Is there a complete gap above band 1 of a centred rectangular lattice with plane group c2mm?

An atom in the infinite continuum has H = −∇² + V with

V = −5 cos x cos y + 2.5 cos 2x cos 2y.

The coordinates are the phases bᵢ·r of the conventional cell's reciprocal basis, so ∇² = ∂x² + 1.5∂y², with energies in units of ħ²b₁²/2m. Reciprocal vectors G = (h, j) have integer entries with h + j even, and |G|² = h² + 1.5j². Bound Δ = min E₂(k) − max E₁(k), over the whole Brillouin zone of the primitive cell.

Bounds are rounded outwards (lower ones down, upper ones up), and squared distances are rounded up. Percentages and bounds on Δ come from the printed numbers, unless marked “before rounding” or “by slope”.

Term by term V ≥ −(5×1 + 2.5×1) = −7.5, and subdividing the cell proves V ≥ v = −3.76. Treated as separate oscillators (uncertified), the wells give no gap above band 1, to the digits shown.

well at (in units of π) | per primitive cell | V | curvatures κ | quanta √(2κ) | lowest level
(0, 1/3) | 4 | −3.75 | 7.50, 11.3 | 3.87, 4.75 | 0.56

Symmetry and time reversal leave 1/4 of the zone, a quadrilateral with corners Γ = (0, 0), (1, 0), (1, 1/6) and (0, 5/6), where |k|² ≤ 25/24. Plane waves up to a cutoff give upper bounds. On the rest H(k) ≥ d(G) = (|G| − |k|max)² − 3.76. If every d exceeds 0.8, subtracting Σ V|G⟩⟨G|V/(d − 0.8) over them (Schur) gives a lower matrix, whose levels below 0.8 are lower bounds at every k. Where a coarse search puts the edges, the two matrices give:

G² up to | waves | least d | E₁ at (1, 0) | E₂ at (1, 0)
6 | 9 | (√10 − 1.02)² − 3.76 ≈ 0.83 | [−112.68, −1.33] | [−58.38, 0.54]
16 | 23 | (√22 − 1.02)² − 3.76 ≈ 9.7 | [−1.438, −1.409] | [0.109, 0.128]
38.5 | 51 | (√40 − 1.02)² − 3.76 ≈ 24.4 | [−1.42520, −1.42502] | [0.11726, 0.11762]
74.5 | 99 | (√82.5 − 1.02)² − 3.76 ≈ 61.3 | [−1.42515, −1.42514] | [0.11735, 0.11737]

With 99 waves, the symmetry points and corners show that Δ ≤ 0.12 + 1.43 = 1.55:

k | levels for V = 0 | E₁ | E₂
Γ | 0, 5/2 (×4) | [−1.63, −1.62] | [0.67, 0.68]
(1/2, 1/2) | 5/8 (×2) | [−1.53, −1.52] | [0.22, 0.23]
(1, 0) | 1 (×2) | [−1.43, −1.42] | [0.11, 0.12]
(1, 1/6) | 25/24 (×3) | [−1.44, −1.43] | [0.14, 0.15]

In between, use that H(k) − |k|² is affine in k. Cut the domain into six cells and freeze the lowest state of each centre. Its energy is at least E₁ and convex in k, so the corners prove E₁ ≤ −1.22, as the worst cell keeps the better bound that the same test gave on a larger cell, from which it was cut:

corners | top Ritz value there | bound kept from a larger cell
Γ, (1/2, 1/12), (1/2, 1/2) | −1.49, −1.49, −1.33 | –
Γ, (1/2, 1/2), (0, 5/12) | −1.48, −1.33, −1.51 | –
Γ, (1, 0), (1/2, 1/12) | −1.43, −1.12, −1.52 | −1.22 on Γ, (1, 0), (1, 1/6)
(0, 5/12), (1/2, 1/2), (0, 5/6) | −1.46, −1.41, −1.30 | –
(1/2, 1/12), (1, 0), (1, 1/6) | −1.39, −1.37, −1.38 | –
(1/2, 1/12), (1, 1/6), (1/2, 1/2) | −1.44, −1.29, −1.42 | –

For E₂, cut the domain afresh, and in each cell add to the lower matrix a large multiple of the projector on the centre's lowest state. That has rank one, so the least eigenvalue μ is still at most E₂. For any point c, μ − |k − c|² is concave in k, so its least value at the corners bounds the whole cell. With rounded entries this gives E₂ ≥ −0.03:

corners | μ there | c | squared distance to c | least difference
Γ, (1/2, 0), (1/2, 1/12) | 0.60, 0.35, 0.33 | (1/2, 1/12) | 0.27, 0.02, 0 | 0.33
Γ, (1/2, 1/12), (1/2, 1/2) | 0.59, 0.34, 0.08 | (0.45, 0.45) | 0.51, 0.21, 0.01 | 0.07
Γ, (1/2, 1/2), (0, 5/6) | 0.61, 0.10, 0.11 | (0.21, 0.62) | 0.63, 0.11, 0.12 | −0.02
(1/2, 0), (1, 0), (1/2, 1/12) | 0.34, −0.03, 0.33 | (1, 0) | 0.25, 0, 0.27 | −0.03
(1/2, 1/12), (1, 0), (1, 1/6) | 0.22, 0.07, 0.10 | (0.9, 0.02) | 0.17, 0.02, 0.05 | 0.05
(1/2, 1/12), (1, 1/6), (1/2, 1/2) | 0.30, 0.01, 0.21 | (0.87, 0.25) | 0.18, 0.03, 0.24 | −0.03

Conversely, E₁ ≥ −1.4251403 at (1, 0) and E₂ ≤ 0.1173602 there too, so Δ ≤ 1.5425005. The slack is the distance to that, as a share of its size. Now bisect the worst cell repeatedly, each half keeping its parent's bound if that is better. Here the corner values and distances aren't rounded. For comparison, the last column uses only that √(E + 3.76) has slope at most 1 in k, with at least as many cells.

cells | max E₁ ≤ | min E₂ ≥ | Δ ≥ | slack | time | Δ ≥, by slope
2 + 2 | −0.99 | −0.52 | 0.47 | 70% | 20 ms | −3.02
6 + 6 | −1.22 | −0.03 | 1.19 | 23% | 84 ms | −1.63
24 + 24 | −1.406 | 0.111 | 1.517 | 1.7% | 0.4 s | 0.26
100 + 100 | −1.4251383 | 0.1173598 | 1.5424981 | 0.00016% | 1.6 s | 1.01

So 1.5424981 ≤ Δ ≤ 1.5425005, and the gap is complete. Before rounding, the cutoff's uncertainty in the two levels behind the upper bound makes up 18% of this interval. Discarding the cells whose bounds rule them out puts the maximum within 0.012 of (1, 0) and the minimum within 0.0028 of (1, 0), up to symmetry.

The same proof at other depths gives:

V scaled by | max E₁ | min E₂ | Δ
0.25 | [0.56, 0.57] | [0.81, 0.82] | [0.24, 0.26]
0.5 | [−0.08, −0.06] | [0.77, 0.78] | [0.83, 0.86]
0.75 | [−0.75, −0.74] | [0.49, 0.50] | [1.23, 1.25]
1 | [−1.4251403, −1.4251383] | [0.1173598, 0.1173602] | [1.5424981, 1.5425005]